Blume–Capel model on the stuffed kagome lattice, with J₁, J₁′, J₂ and D

The infinite stuffed kagome lattice consists of the integer points (x, y), of type A where x and y are both even and B elsewhere, with metric R² = x² + xy + y². Each site has a spin S = 0 or ±1, and H = Σ J SᵢSⱼ + Σ D Sᵢ², counting each pair once, with couplings labelled by symmetry class.

class | R² | example | pairs per site
1 | 1 | (0,0) to (1,0), A–B | 3/2
1′ | 1 | (1,0) to (0,1), B–B | 3/2
2 | 3 | (0,0) to (1,1), A–B | 3/2

Bound the ground-state energy per site, E₀, for (J₁, J₁′, J₂, D) = (2, 1, −1, 2), (−3, 2, 1, 2), (12, 9, 5, 16) and (20, 10, 2, 23).

With spatial averages Q = ⟨S²⟩ and C = ⟨SᵢSⱼ⟩, the energy per site is E = (3/2)J₁C₁ + (3/2)J₁′C₁′ + (3/2)J₂C₂ + (1/4)DQ_A + (3/4)DQ_B. An inequality that holds in every state of a small cluster can be averaged over all the cluster's symmetry images. That makes it a linear constraint on these moments in any configuration, periodic or not. Below, a, b, c, … are the values on a cluster's sites, in order, and brackets give the classes of their pairs. Each step adds a constraint that the last optimum violates, and minimizes E again. The steps were picked from a wider search, with the final certificate known.

For (2, 1, −1, 2), E = (1/2)Q_A + (3/2)Q_B + 3C₁ + (3/2)C₁′ − (3/2)C₂. Term by term, E ≥ −6 at the moments (Q_A, Q_B, C₁, C₁′, C₂) = (0, 0, −1, −1, 1).
On the pair a (0,0), b (1,1) [types AB; in class 2], b² − ab ≥ 0 in all 3² states, so L₁ = Q_B − C₂ ≥ 0. It was −1 at the last optimum; now linear programming gives E ≥ −9/2 at (0, 0, −1, −1, 0).
On (0,0), (1,0) [types AB; in class 1], a² + ab ≥ 0 in all 3² states, so L₂ = Q_A + C₁ ≥ 0. It was −1; now E ≥ −4 at (1, 0, −1, −1, 0).
On (1,0), (0,1) [types BB; in class 1′], a² + b² + 2ab ≥ 0 in all 3² states, so L₃ = Q_B + C₁′ ≥ 0. It was −1, but (1, 1, −1, −1, 1) still reaches −4.
On the equilateral triangle a (0,0), b (1,0), c (0,1) [types ABB; ab, ac in class 1; bc in 1′], ab + ac + bc ≥ −1 in all 3³ states, so L₄ = 1 + 2C₁ + C₁′ ≥ 0. It was −2; now E ≥ −3/2 at (0, 1, 0, −1, 1).
On the sites of L₁, a² − ab ≥ 0 in all 3² states, so L₅ = Q_A − C₂ ≥ 0. It was −1; now E ≥ −4/3 at (1/3, 1/3, −1/3, −1/3, 1/3).
On the sites of L₄, b² + c² + ab + ac + 2bc ≥ 0 in all 3³ states, so L₆ = Q_B + C₁ + C₁′ ≥ 0. It was −1/3; now E ≥ −5/4 at (1/2, 1/2, −1/2, 0, 1/2).
On (0,0), (1,0), (1,1) [types ABB; ab in 1; bc in 1′; ac in 2], a² + c² + ab − 2ac − bc ≥ 0 in all 3³ states, so L₇ = Q_A + Q_B + C₁ − C₁′ − 2C₂ ≥ 0. It was −1/2; now E ≥ −7/6 at (2/3, 2/3, −1/3, −1/3, 2/3).
The certificate is E + 7/6 = (5/6)L₁ + (7/6)L₄ + (1/3)L₅ + (1/2)L₆ + (1/6)L₇, in which no term is negative. From above, a search of periodic cells suggests S = −1 where x − y ≡ 0 mod 3; S = +1 for 2; otherwise S = 0 (12-site √3×√3 cell). Per cell SᵢSⱼ sums to −6 over 18, −6 over 18 and 12 over 18 pairs, which matches the optimum, so E₀ = −7/6.
Relative to the ordering energy (a uniformly random configuration’s energy minus this one’s), 4/3 + 7/6 = 5/2, the gap went 193%, 133%, 113%, 113%, 13%, 6.7%, 3.3%, 0, and dropping one constraint reopens it to 8.3% (L₁), 23% (L₄), 13% (L₅), 6.7% (L₆) or 3.3% (L₇). As C₁ = −1/3 − (1/3)L₁ + (1/3)L₄ − (1/3)L₅ + (1/3)L₇, any configuration within ε of E₀ has −1/3 − ε ≤ C₁ ≤ −1/3 + 2ε.

For (−3, 2, 1, 2), E = (1/2)Q_A + (3/2)Q_B − (9/2)C₁ + 3C₁′ + (3/2)C₂. With L₁ to L₇, E ≥ −15/2 at (0, 1, 1, −1, −1).
On the sites of L₁, a² + ab ≥ 0 in all 3² states, so L₈ = Q_A + C₂ ≥ 0. It was −1; now E ≥ −7 at (1, 1, 1, −1, −1).
On the sites of L₄, −ab − ac + bc ≥ −1 in all 3³ states, so L₉ = 1 − 2C₁ + C₁′ ≥ 0. It was −2; now E ≥ −13/4 at (1, 0, 1/2, 0, −1).
On the sites of L₁, b² + ab ≥ 0 in all 3² states, so L₁₀ = Q_B + C₂ ≥ 0. It was −1; now E ≥ −5/2 at (1, 1, 0, −1, −1).
On (1,0), (0,1), (1,1) [types BBB; all pairs in class 1′], a² + b² + c² + 2ab + 2ac + 2bc ≥ 0 in all 3³ states, so L₁₁ = Q_B + 2C₁′ ≥ 0. It was −1; now E ≥ −9/4 at (0, 0, 1/2, 0, 0).
On the sites of L₄, b² + c² − ab − ac + 2bc ≥ 0 in all 3³ states, so L₁₂ = Q_B − C₁ + C₁′ ≥ 0. It was −1/2; now E ≥ −13/6 at (2/3, 2/3, 1/3, −1/3, −2/3).
The certificate is E + 13/6 = (1/2)L₈ + (13/6)L₉ + L₁₀ + (1/3)L₁₁ + (1/6)L₁₂. Take S = −1 at (0,0), (1,0), (2,1), (1,3); S = +1 at (3,0), (1,1), (0,2), (0,3); otherwise S = 0, with periods (2,2), (−2,4) (12-site √3×√3 cell). Per cell SᵢSⱼ sums to 6 over 18, −6 over 18 and −12 over 18 pairs, which matches the optimum, so E₀ = −13/6.
Relative to the ordering energy, 4/3 + 13/6 = 7/2, the gap went 152%, 138%, 31%, 9.5%, 2.4%, 0, and dropping one constraint reopens it to 13% (L₈), 52% (L₉), 9.5% (L₁₀), 9.5% (L₁₁) or 2.4% (L₁₂). For general couplings the multipliers are D/4 on L₈, (3J₁′ + 6J₂ − 3J₁ − 4D)/6 on L₉, (6J₂ − D)/4 on L₁₀, (3J₁ + 6J₁′ + 3J₂ − 2D)/6 on L₁₁ and (8D − 3J₁ − 6J₁′ − 12J₂)/6 on L₁₂. Varying J₂ alone, the proof holds for 1/3 ≤ J₂ ≤ 13/12.

For (12, 9, 5, 16), E = 4Q_A + 12Q_B + 18C₁ + (27/2)C₁′ + (15/2)C₂. With L₁ to L₁₂, E ≥ −29/6 at (2/3, 2/3, −1/3, −1/3, −2/3).
On the sites of L₇, b² + c² + ab + ac + 2bc ≥ 0 in all 3³ states, so L₁₃ = 2Q_B + C₁ + 2C₁′ + C₂ ≥ 0. It was −1/3; now E ≥ −19/4 at (1/2, 1/2, −1/2, 0, −1/2).
On the sites of L₄, 2a² + b² + c² + 3ab + 3ac + 2bc ≥ 0 in all 3³ states, so L₁₄ = Q_A + Q_B + 3C₁ + C₁′ ≥ 0. It was −1/2; now E ≥ −25/7 at (5/7, 5/7, −3/7, −1/7, −5/7).
On the sites of L₇, ab + ac + bc ≥ −1 in all 3³ states, so L₁₅ = 1 + C₁ + C₁′ + C₂ ≥ 0. It was −2/7; now E ≥ −25/9 at (5/9, 5/9, −1/3, −1/9, −5/9).
On the sites of L₇, a² + c² + ab + 2ac + bc ≥ 0 in all 3³ states, so L₁₆ = Q_A + Q_B + C₁ + C₁′ + 2C₂ ≥ 0. It was −4/9; now E ≥ −11/4 at (1, 1/2, −1/2, 0, −1/2).
On the rhombus a (0,0), b (1,0), c (0,1), d (1,1) [types ABBB], add these lines, whose means follow the arrows:
  2a² → 2Q_A
  b² + c² + d² → 3Q_B
  3(ab + ac) → 6C₁
  2(bc + bd + cd) → 6C₁′
  3ad → 3C₂
Over 3⁴ states the least sum is 0, so L₁₇ = 2Q_A + 3Q_B + 6C₁ + 6C₁′ + 3C₂ ≥ 0. It was −1; now E ≥ −5/4 at (1, 1/3, −1/2, 1/6, −1/3).
On the sites of L₂, b² + ab ≥ 0 in all 3² states, so L₁₈ = Q_B + C₁ ≥ 0. It was −1/6; now E ≥ −1/2 at (1, 1/3, −1/3, 0, −1/3).
The certificate is E + 1/2 = (3/4)L₁₀ + (9/4)L₁₇ + (9/2)L₁₈ + (1/2)(1 − Q_A). Take S = +1 at (0,0); S = 0 at (1,1); otherwise S = −1, with periods (2,0), (0,2) (4-site cell). Per cell SᵢSⱼ sums to −4 over 6, 2 over 6 and −4 over 6 pairs, and the moments are (1, 2/3, −2/3, 1/3, −2/3), so E₀ = −1/2.
Relative to the ordering energy, 32/3 + 1/2 = 67/6, the gap went 39%, 38%, 28%, 20%, 20%, 6.7%, 0, and dropping one constraint reopens it to 1.5% (L₁₀), 20% (L₁₇) or 6.7% (L₁₈). In this structure (0,1) and its periodic copies can each change at no cost, and no two share a term, so the residual entropy is at least (1/4) ln 2 per site.

For (20, 10, 2, 23), E = (23/4)Q_A + (69/4)Q_B + 30C₁ + 15C₁′ + 3C₂. With L₁ to L₁₈, E ≥ −9/8 at (1, 1/2, −1/2, 0, −1/6).
On a (0,0), b (1,0), c (2,0), d (0,1), e (1,1) [types ABABB], add:
  a² + c² → 2Q_A
  2b² + d² + e² → 4Q_B
  2(ab + ad + bc + ce) → 8C₁
  2(bd + be + de) → 6C₁′
  ae + cd → 2C₂
Over 3⁵ states the least sum is 0, so L₁₉ = Q_A + 2Q_B + 4C₁ + 3C₁′ + C₂ ≥ 0. It was −1/6; now E ≥ −5/8 at (1, 1/2, −1/2, 0, 0).
On a (0,0), b (1,0), c (2,0), d (0,1), e (0,2) [types ABABA], add:
  2a² → 2Q_A
  4(b² + d²) → 8Q_B
  6(ab + ad) + 3(bc + de) → 18C₁
  4bd → 4C₁′
  −(be + cd) → −2C₂
  ac + ae − 2ce → 0, in a further class 3′, with R² = 4
Over 3⁵ states the least sum is −2, so L₂₀ = 1 + Q_A + 4Q_B + 9C₁ + 2C₁′ − C₂ ≥ 0. It was −1/2; now E ≥ −5/12 at (2/3, 1/3, −1/3, 0, 0).
The certificate is E + 5/12 = 2L₆ + (23/12)L₁₄ + (29/6)L₁₈ + (41/12)L₁₉ + (5/12)L₂₀. Take S = −1 at (0,0), (0,2); S = +1 at (0,1), (3,1), (1,2); otherwise S = 0, with periods (2,2), (−2,4) (12-site √3×√3 cell). Per cell SᵢSⱼ sums to −6 over 18, 0 over 18 and 0 over 18 pairs, which matches the optimum, so E₀ = −5/12.
Relative to the ordering energy, 46/3 + 5/12 = 63/4, the gap went 4.5%, 1.3%, 0, and dropping one constraint reopens it to 1.4% (L₆), 1.9% (L₁₄), 4.4% (L₁₈), 2.7% (L₁₉) or 1.3% (L₂₀). For general couplings the multipliers are (3J₁′ + 2D − 3J₁ − 6J₂)/2 on L₆, (13D − 12J₁ − 18J₂)/12 on L₁₄, (9J₂ + 7D − 3J₁ − 9J₁′)/6 on L₁₈, (6J₁ + 18J₂ − 5D)/12 on L₁₉ and (6J₁ − 5D)/12 on L₂₀. Varying J₂ alone, the proof holds for −5/18 ≤ J₂ ≤ 8/3. Above 8/3 the structure is beaten by S = +1 at (0,0); S = 0 at (1,1); otherwise S = −1, with periods (2,0), (0,2) (4-site cell), with moments (1, 2/3, −2/3, 1/3, −2/3).

The searches whose results were kept took 0.2 s.